Bound states of a network with twelve attractive vertices and two leads

The wires are AB, BC, BD, CF, EH, GI, IJ, KL of length 1; AC, DE, EG, JK, KM of length 2. Half-infinite leads start at A and D. A continuous ψ has the energy ∫ψ′² + Σαψ(vertex)², with α = −2 at A, C, D, F, H, I and J; α = −1 at B, E, G, K and M; α = 0 at L. Count the levels λ = −κ² below the continuum, and bound them.

Bounds on λ and κ are rounded outwards (lower ones down, upper ones up), and for the supersolution κ coth κℓ is rounded down and κ/sinh κℓ up. Percentages and factors come from the printed bounds, and are rounded up.

For given vertex values, named after the vertices, the least energy is approached with ψ linear on the wires and nearly constant on the leads:

−A²/2 + 2B² + C²/2 − D²/2 + E² − F² + G²/2 − H² − J²/2 + K² + L² − M²/2 − 2AB − AC − 2BC − 2BD − 2CF − DE − EG − 2EH − 2GI − 2IJ − JK − 2KL − KM
= −(F + C)² − (H + E)² + (L − K)² − (1/2)(M + K)² + (1/2)(K − J)² − (J + I)² + (I − G)² − (1/2)(G + E)² + (5/2)(E − D/5)² − (3/5)(D + 5B/3)² − (1/2)(A + 2B + C)² + (17/3)B² + 2C².

With seven negative squares, there are exactly seven negative levels.

Cutting every wire at its midpoint lowers all levels, and forcing ψ = 0 at a vertex's neighbours raises the lowest. Either way, each attractive vertex is left at the centre of a star, whose κ solves one equation.

vertex | cut star | pinned star
A, D | κ[1 + tanh(κ/2) + tanh(κ)] = 2, κ ≤ 0.926 | κ[1 + coth(κ) + coth(2κ)] = 2, κ ≥ 0.368
B | κ[3 tanh(κ/2)] = 1, κ ≤ 0.84 | unbound: Σ1/ℓ = 3 ≥ 1
C | κ[2 tanh(κ/2) + tanh(κ)] = 2, κ ≤ 1.107 | unbound: Σ1/ℓ = 5/2 ≥ 2
E, K | κ[tanh(κ/2) + 2 tanh(κ)] = 1, κ ≤ 0.67 | unbound: Σ1/ℓ = 2 ≥ 1
F, H | κ[tanh(κ/2)] = 2, κ ≤ 2.4 | κ[coth(κ)] = 2, κ ≥ 1.91
G | κ[tanh(κ/2) + tanh(κ)] = 1, κ ≤ 0.888 | unbound: Σ1/ℓ = 3/2 ≥ 1
I | κ[2 tanh(κ/2)] = 2, κ ≤ 1.544 | unbound: Σ1/ℓ = 2 ≥ 2
J | κ[tanh(κ/2) + tanh(κ)] = 2, κ ≤ 1.362 | κ[coth(κ) + coth(2κ)] = 2, κ ≥ 0.742
M | κ[tanh(κ)] = 1, κ ≤ 1.2 | κ[coth(2κ)] = 1, κ ≥ 0.957

So −5.76 ≤ λ₁ ≤ −3.64.

For given vertex values, the least energy plus κ²∫ψ² is a quadratic form. Its matrix Q has the diagonal α + κ×(leads) + Σκ coth κℓ and the off-diagonals −κ/sinh κℓ. At κ = 2.01, (κ coth κℓ, κ/sinh κℓ) is (2.083, 0.549) for ℓ = 1; (2.011, 0.073) for ℓ = 2. Rounded down and applied to (1, 1, 3, 1, 1, 20, 1, 7, 1, 1, 1, 1, 1), Q gives

A: 4.104×1 − 0.549×1 − 0.073×3 = 3.336
B: 5.249×1 − 0.549×(1 + 3 + 1) = 2.504
C: 4.177×3 − 0.073×1 − 0.549×(1 + 20) = 0.929
D: 4.104×1 − 0.549×1 − 0.073×1 = 3.482
E: 5.105×1 − 0.073×(1 + 1) − 0.549×7 = 1.116
F: 0.083×20 − 0.549×3 = 0.013
G: 3.094×1 − 0.073×1 − 0.549×1 = 2.472
H: 0.083×7 − 0.549×1 = 0.032
I: 2.166×1 − 0.549×(1 + 1) = 1.068
J: 2.094×1 − 0.549×1 − 0.073×1 = 1.472
K: 5.105×1 − 0.073×(1 + 1) − 0.549×1 = 4.41
L: 2.083×1 − 0.549×1 = 1.534
M: 1.011×1 − 0.073×1 = 0.938

Such a positive vector with no negative row (a supersolution) makes Q positive semidefinite, so λ₁ ≥ −4.0401. In general Q has one negative pivot for each level below −κ². Take the pivots from A to M.

At κ = 2 they are 4.08, 5.15, 4.09, 4.02, 5.08, 0.00023, 3.07, 0.015, 2.05, 1.93, 5.07, 2.01, 1.00, and at 1.999 the negative one is F's −0.00079, so −4.0000 ≤ λ₁ ≤ −3.9960.
At κ = 1.986 they are 4.04, 5.11, 4.05, 3.97, 5.04, −0.014, 3.05, 0.00093, 2.02, 1.90, 5.03, 2.00, 0.986, and at 1.985 the negative ones are F's −0.015 and H's −5.4×10⁻⁵, so −3.9442 ≤ λ₂ ≤ −3.9402.
At κ = 1.308 they are 2.14, 3.27, 2.12, 1.95, 3.14, −0.763, 1.82, −0.672, 0.710, 0.016, 0.902, 0.869, 0.251, and at 1.307 the negative ones are F's −0.76, H's −0.67 and L's −52, so −1.7109 ≤ λ₃ ≤ −1.7082.
At κ = 1.004 they are 1.36, 2.42, 1.18, 0.952, 2.32, −1.37, 1.32, −1.00, 0.089, −7.73, 2.41, 1.02, 0.00029, and at 1.003 the negative ones are F's −1.4, H's −1.0, J's −7.9 and M's −0.00076, so −1.0081 ≤ λ₄ ≤ −1.0060.
At κ = 0.801 they are 0.875, 1.69, 0.229, −1.53, 2.02, −0.046, 1.21, 0.096, −1.07, 0.834, 1.81, 0.756, −0.231, and at 0.8 the negative ones are D's −1.6, F's −0.069, H's −0.31, I's −0.22 and M's −0.22, so −0.6417 ≤ λ₅ ≤ −0.6400.
At κ = 0.442 they are 0.130, −5.01, 2.86, 0.082, −1.05, −0.091, 5.17, 1.95, −1.80, 0.209, 0.383, −1.38, 0.014, and at 0.441 the negative ones are B's −5.1, E's −1.1, F's −0.15, I's −1.8, L's −1.8 and M's −0.024, so −0.19537 ≤ λ₆ ≤ −0.19448.
At κ = 0.368 they are −7.9×10⁻⁵, 12076, 2.06, −0.102, 3.28, −1.25, 0.583, −1.20, −1.52, 0.259, 0.410, −1.28, 0.0020, and at 0.367 the negative ones are A's −0.0018, D's −0.10, F's −1.3, H's −1.2, I's −1.5, L's −1.3 and M's −0.0067, so −0.13543 ≤ λ₇ ≤ −0.13468.

Against those upper bounds, κ² of the deepest cut stars overstates the binding energies by at most 45%, 47%, 40%, 85%, a factor of 2.3, a factor of 6.4 and a factor of 6.4, and the supersolution, with κ set just above the numerical ground state's, overstates the first by at most 1.2%.

With R the inverse of the zero-energy form's matrix, changing one α by −1/Rᵥᵥ makes that form singular, and a level passes through zero.

vertex | α | Rᵥᵥ | the count becomes
A | −2 | −27/34 | 6 for α ≥ −20/27 ≈ −0.741
B | −1 | 3/17 | 8 for α < −20/3
C | −2 | 1/2 | 8 for α < −4
D | −2 | −20/17 | 6 for α ≥ −23/20 ≈ −1.15
E | −1 | 6/17 | 8 for α < −23/6 ≈ −3.83
F | −2 | −1/2 | 6 for α ≥ 0
G | −1 | −28/17 | 6 for α ≥ −11/28 ≈ −0.393
H | −2 | −11/17 | 6 for α ≥ −5/11 ≈ −0.455
I | −2 | −11/17 | 6 for α ≥ −5/11 ≈ −0.455
J | −2 | −28/17 | 6 for α ≥ −39/28 ≈ −1.39
K | −1 | 6/17 | 8 for α < −23/6 ≈ −3.83
L | 0 | 23/17 | 8 for α < −17/23 ≈ −0.739
M | −1 | −28/17 | 6 for α ≥ −11/28 ≈ −0.393